Temple's inequality by Wick ordering in two dimensions

(a) A particle in two dimensions has H = −∇² + V with V = 2x⁴ + x²y²/10 + y⁴/2 + y² (ħ²/2m = 1). E₀ is its lowest energy. Enclose E₀ from the mean and variance of H in a Gaussian.
(b) As in (a), with V = 2x⁴ + x²y²/10 + y⁴/2 + 4x² + y².

Bounds are rounded outwards (lower ones down, upper ones up), and energy variances are rounded up. Gaps and percentages come from the rounded numbers as printed.

(a) The ground state is unchanged by every reversal of coordinates that keeps V; let E₁ be the next such level. With V₀ = 9x²/4 + 9y²/4,
  V − V₀ = 2(x² + y²/40 − 9/16)² + (399/800)(y² − 955/798)² − 1075/798
V₀'s first such excited state is the one that grows as x² times its Gaussian, at 3/2 + 3/2 + 3 + 3 = 9, so E₁ ≥ 9 − 1075/798 > 38/5 = ρ. If E₁ ≥ ρ, then (H − E₀)(H − ρ) ≥ 0, so a state of mean energy η < ρ and variance σ² gives Temple's bounds η − σ²/(ρ − η) ≤ E₀ ≤ η.

If a Gaussian φ² gives x the variance α, the Wick powers :x²: = x² − α, :x³: = x³ − 3αx and :x⁴: = x⁴ − 6αx² + 3α² are orthogonal, with ⟨(:xⁿ:)²⟩ = n!αⁿ. Mixed powers are their products. In them, the constant term of Hφ/φ is η and the rest gives σ².

Take φ = e^(−x² − y²), with variances (1/4, 1/4). Then
  Hφ/φ = 2x⁴ + x²y²/10 + y⁴/2 − 4x² − 3y² + 4
    = 2:x⁴: + (1/10):x²y²: + (1/2):y⁴: − (39/40):x²: − (89/40):y²: + 109/40
  σ² = 2²(3/32) + (1/10)²(1/64) + (1/2)²(3/32) + (39/40)²(1/8) + (89/40)²(1/8) ≤ 1.14
with 54% of that from :y²:. So η = 109/40 and E₀ ≥ 109/40 − 1.14/(38/5 − 109/40) = 6477/2600 > 2.491.

Take φ = e^(−x² − 3y²/4), with variances (1/4, 1/3). Then
  Hφ/φ = 2x⁴ + x²y²/10 + y⁴/2 − 4x² − 5y²/4 + 7/2
    = 2:x⁴: + (1/10):x²y²: + (1/2):y⁴: − (29/30):x²: − (9/40):y²: + 79/30
  σ² = 2²(3/32) + (1/10)²(1/36) + (1/2)²(8/27) + (29/30)²(1/8) + (9/40)²(2/9) ≤ 0.578
with 65% of that from :x⁴:. So η = 79/30 and E₀ ≥ 79/30 − 0.578/(38/5 − 79/30) = 28127/11175 > 2.516.

So 2.516 ≤ E₀ ≤ 2.634, a gap of 4.6% of the zero-point energy. Numerically (uncertified) E₀ ≈ 2.5879. On the same scale the lower bounds 2.491 and 2.516 miss it by 3.7% and 2.8%, and the upper bounds 2.725 and 2.634 by 5.3% and 1.8%.

(b) With V₀ = 4x² + 9y²/4,
  V − V₀ = 2(x² + y²/40)² + (399/800)(y² − 500/399)² − 625/798
V₀'s first such excited state is the one that grows as y² times its Gaussian, at 2 + 3/2 + 3 + 3 = 19/2, so E₁ ≥ 19/2 − 625/798 > 87/10 = ρ.

Take φ = e^(−3x²/2 − y²), with variances (1/6, 1/4). Then
  Hφ/φ = 2x⁴ + x²y²/10 + y⁴/2 − 5x² − 3y² + 5
    = 2:x⁴: + (1/10):x²y²: + (1/2):y⁴: − (119/40):x²: − (67/30):y²: + 589/160
  σ² = 2²(1/54) + (1/10)²(1/144) + (1/2)²(3/32) + (119/40)²(1/18) + (67/30)²(1/8) ≤ 1.22
with 51% of that from :y²:. So η = 589/160 and E₀ ≥ 589/160 − 1.22/(87/10 − 589/160) = 88347/25696 > 3.438.

Take φ = e^(−5x²/4 − 3y²/4), with variances (1/5, 1/3). Then
  Hφ/φ = 2x⁴ + x²y²/10 + y⁴/2 − 9x²/4 − 5y²/4 + 4
    = 2:x⁴: + (1/10):x²y²: + (1/2):y⁴: + (11/60):x²: − (23/100):y²: + 266/75
  σ² = 2²(24/625) + (1/10)²(4/225) + (1/2)²(8/27) + (11/60)²(2/25) + (23/100)²(2/9) ≤ 0.243
with 63% of that from :x⁴:. So η = 266/75 and E₀ ≥ 266/75 − 0.243/(87/10 − 266/75) > 3.499.

So 3.499 ≤ E₀ ≤ 3.547, a gap of 1.4% of the zero-point energy. Numerically (uncertified) E₀ ≈ 3.5327. On the same scale the lower bounds 3.438 and 3.499 miss it by 2.7% and 0.95%, and the upper bounds 3.682 and 3.547 by 4.2% and 0.40%.